A particle in a wavy disc with the harmonics 4 and 6

A hard wall follows (1.25ρ cos t, ρ sin t), with ρ = 1 + 0.1 cos 4t + 0.02 cos 6t. Bound the lowest eigenvalue λ of the continuum −∇² inside.

Bounds, including those on the sums u and v, are rounded outwards (lower ones down, upper ones up). Percentages come from the printed bounds.

The area is 1.2565π, so Faber–Krahn gives λ ≥ 4.602. In polar coordinates, these two sums solve −∇²ψ = k²ψ exactly, for k = 2.16 and 2.26:

u = J₀(2.16r) + 0.23 J₂(2.16r) cos 2θ + 1.7 J₄(2.16r) cos 4θ + 11 J₆(2.16r) cos 6θ
v = J₀(2.26r) + 0.09 J₂(2.26r) cos 2θ + 1.1 J₄(2.26r) cos 4θ + 6.1 J₆(2.26r) cos 6θ

Along the part of the wall that symmetry doesn't repeat, with each term rounded to four decimals and left out if that gives zero:

t | r, θ | u on the wall | v on the wall
0° | 1.400, 0.0° | −0.2681 + 0.1119 + 0.2299 + 0.1308 = 0.2045 | −0.3105 + 0.0436 + 0.1700 + 0.0921 = −0.0048
7.5° | 1.372, 6.0° | −0.2472 + 0.1092 + 0.1974 + 0.0948 = 0.1542 | −0.2921 + 0.0428 + 0.1463 + 0.0669 = −0.0361
15° | 1.297, 12.1° | −0.1853 + 0.1002 + 0.1205 + 0.0259 = 0.0613 | −0.2355 + 0.0398 + 0.0898 + 0.0183 = −0.0876
22.5° | 1.199, 18.3° | −0.0924 + 0.0845 + 0.0405 − 0.0194 = 0.0132 | −0.1471 + 0.0340 + 0.0303 − 0.0138 = −0.0966
30° | 1.109, 24.8° | 0.0049 + 0.0642 − 0.0173 − 0.0313 = 0.0205 | −0.0515 + 0.0261 − 0.0130 − 0.0223 = −0.0607
37.5° | 1.046, 31.5° | 0.0771 + 0.0423 − 0.0525 − 0.0261 = 0.0408 | 0.0209 + 0.0173 − 0.0397 − 0.0187 = −0.0202
45° | 1.019, 38.7° | 0.1101 + 0.0200 − 0.0732 − 0.0140 = 0.0429 | 0.0543 + 0.0082 − 0.0555 − 0.0100 = −0.0030
52.5° | 1.020, 46.2° | 0.1090 − 0.0038 − 0.0810 + 0.0029 = 0.0271 | 0.0532 − 0.0016 − 0.0613 + 0.0020 = −0.0077
60° | 1.036, 54.2° | 0.0895 − 0.0292 − 0.0689 + 0.0205 = 0.0119 | 0.0334 − 0.0119 − 0.0521 + 0.0147 = −0.0159
67.5° | 1.055, 62.6° | 0.0669 − 0.0544 − 0.0306 + 0.0267 = 0.0086 | 0.0106 − 0.0223 − 0.0231 + 0.0191 = −0.0157
75° | 1.070, 71.5° | 0.0500 − 0.0763 + 0.0263 + 0.0108 = 0.0108 | −0.0065 − 0.0312 + 0.0199 + 0.0077 = −0.0101
82.5° | 1.078, 80.7° | 0.0407 − 0.0912 + 0.0782 − 0.0174 = 0.0103 | −0.0157 − 0.0372 + 0.0591 − 0.0124 = −0.0062
90° | 1.080, 90.0° | 0.0379 − 0.0965 + 0.0992 − 0.0316 = 0.0090 | −0.0185 − 0.0394 + 0.0749 − 0.0226 = −0.0056

A fine grid with a bound on the second derivative proves u ≥ 0.0084 and v ≤ −0.0026 on the whole wall. As v(0) = 1, a nodal domain of v lies inside, so λ ≤ 2.26² = 5.1076. If u were negative somewhere inside, that nodal domain would have the level 2.16², and so by Faber–Krahn an area of at least 1.239π. For r ≤ 0.15, |Jₘ(x)| ≤ (x/2)ᵐ/m! gives u ≥ J₀(0.324) − 0.004 > 0. The remaining area 1.234π is too small. So u is positive, and by Barta λ ≥ 2.16² = 4.6656. Linear programs for the coefficients, which must leave a margin for the gaps in the grid, give:

highest order | lower | upper | gap/upper | time
0 | 2.95 | 5.60 | 47% | 0.1 s
2 | 3.93 | 5.58 | 30% | 0.2 s
4 | 4.64 | 5.14 | 9.7% | 0.2 s
8 | 4.80 | 4.99 | 3.8% | 0.3 s
14 | 4.869 | 4.918 | 1.0% | 0.5 s
22 | 4.886 | 4.902 | 0.33% | 0.8 s
34 | 4.887 | 4.900 | 0.27% | 1.2 s

The best lower bound, 4.887, beats Faber–Krahn by 6.2%.